Rydberg blockade on a 12-site fragment of the body-centred cubic lattice, at detuning Δ = 0

Among 12 atoms, the blockaded pairs are 1–3, 1–4, 2–3, 2–4, 3–5, 3–6, 3–7, 3–8, 4–7, 4–8, 4–9, 4–10, 5–11, 6–11, 7–11, 7–12, 8–11, 8–12, 9–12, 10–12. No such pair may be doubly excited. In units of half the Rabi frequency, H = −Σ σˣᵢ − Δk on the allowed configurations, where k counts excited atoms and Δ = 0. Bound the lowest energy E₀.

Bounds, including those on Hψ/ψ, ⟨k⟩ and the cliques' levels, are rounded outwards (lower ones down, upper ones up). Widths come from the printed bounds.

Keeping the blockade only inside the cliques {1,3}, {2,4}, {5}, {6}, {7}, {8,11}, {9,12}, {10} enlarges the space, which can only lower the energy. Each clique is then a superatom whose drive grows as √size, with lowest level −√2 > −1.415 and −√1 = −1, so E₀ ≥ −4×1.415 − 4×1 = −9.66.

Off-diagonal elements are ≤ 0, so E₀ ≥ min Hψ/ψ for any ψ > 0 (Barta). The N(k) configurations with k excitations leave at most F(k) atoms free to be excited. Take ψ = 0.82ᵏ. Then Hψ/ψ (last column) is lowest for an excited set that leaves the most free:
k | N | such a set | its free atoms | F | −k/0.82 − 0.82F ≥
0 | 1 | {} | {1…12} | 12 | −9.84
1 | 12 | {1} | {2,5…12} | 9 | −8.6
2 | 46 | {1,2} | {5…12} | 8 | −9
3 | 80 | {1,2,5} | {6…10,12} | 6 | −8.58
4 | 82 | {1,2,5,6} | {7,8,9,10,12} | 5 | −8.98
5 | 58 | {1,2,5,6,7} | {8,9,10} | 3 | −8.56
6 | 28 | {1,2,5,6,7,8} | {9,10} | 2 | −8.96
7 | 8 | {1,2,5…9} | {10} | 1 | −9.36
8 | 1 | {1,2,5…10} | {} | 0 | −9.76
So this ψ gives E₀ ≥ −9.84. From above, ψ = 1.1ᵏ weights the rows by N×1.21ᵏ ≈ 1, 14.5, 67.3, 142, 176, 150, 87.9, 30.4, 4.59. The unrounded weights give ⟨k⟩ ≥ 4.165, so E₀ ≤ −(2/1.1)⟨k⟩ ≤ −7.57.

Now let ψ be any function of k. Barta gives E₀ ≥ −8.8 if every ratio r(k) = ψ(k+1)/ψ(k) has F(k)r(k) ≤ 8.8 − k/r(k−1). Rounding each down:
  r(0) = 8.8/12 → 0.733
  r(1) = (8.8 − 1/0.733)/9 → 0.826
  r(2) = (8.8 − 2/0.826)/8 → 0.797
  r(3) = (8.8 − 3/0.797)/6 → 0.839
  r(4) = (8.8 − 4/0.839)/5 → 0.806
  r(5) = (8.8 − 5/0.806)/3 → 0.865
  r(6) = (8.8 − 6/0.865)/2 → 0.931
  r(7) = (8.8 − 7/0.931)/1 → 1.281
and finally 8.8 − 8/1.281 ≈ 2.6 ≥ 0. This is a tridiagonal eigenproblem with squared off-diagonals (k+1)F(k) = 12, 18, 24, 24, 25, 18, 14, 8. Rayleigh's upper bound replaces F(k) by its mean (k+1)N(k+1)/N(k), giving 12, 2²×46/12 ≈ 15.3, 3²×80/46 ≈ 15.7, 4²×82/80 ≈ 16.4, 5²×58/82 ≈ 17.7, 6²×28/58 ≈ 17.4, 7²×8/28 ≈ 14.0, 8²×1/8 ≈ 8.00.

Or each excited atom brings its own factor:
atoms | neighbours | factor | true occupation ≈
1, 2 | 1: {3,4} | 0.89 | 0.49
5, 6, 9, 10 | 5: {3,11} | 0.89 | 0.49
7, 8 | 7: {3,4,11,12} | 0.89 | 0.47
11, 12 | 11: {5,6,7,8} | 0.45 | 0.01
3, 4 | 3: {1,2,5,6,7,8} | 0.45 | 0.001
Of the 316 configurations, none is worse than the first of these three:
  {1,2,5…10} excited, none free: −8/0.89 ≥ −8.989
  none excited, all free: −8×0.89 − 4×0.45 ≥ −8.920
  {3,4,11,12} excited, none free: −4/0.45 ≥ −8.889
So E₀ ≥ −8.989, against −9.84 with one factor.

Barta's and Rayleigh's bounds, each optimized separately, with parameters counted after symmetry and widths relative to the 8.0429 that driving provably gains:
  ψ(k), from the two tridiagonal eigenvalues (8 parameters): [−8.7923, −7.6107], 15%
  a factor per excited atom (5 parameters): [−8.9443, −8.0402], 11%
  × a function of k (12 parameters): [−8.3224, −8.0413], 3.5%
  × a factor per free atom (17 parameters): [−8.0797, −8.0428], 0.46%
  × second-neighbour pair factors (25 parameters): [−8.0582, −8.0429], 0.19%
  eigenvector (all 316 configurations): [−8.0430, −8.0429]

Elsewhere ψ(k) gives [−2.63, −2.48] at Δ = −4, [−19.37, −19.27] at Δ = 2 and [−160.40, −160.39] at Δ = 20. For large Δ the ends approach −8Δ − 8/Δ and −8Δ − 8.00/Δ.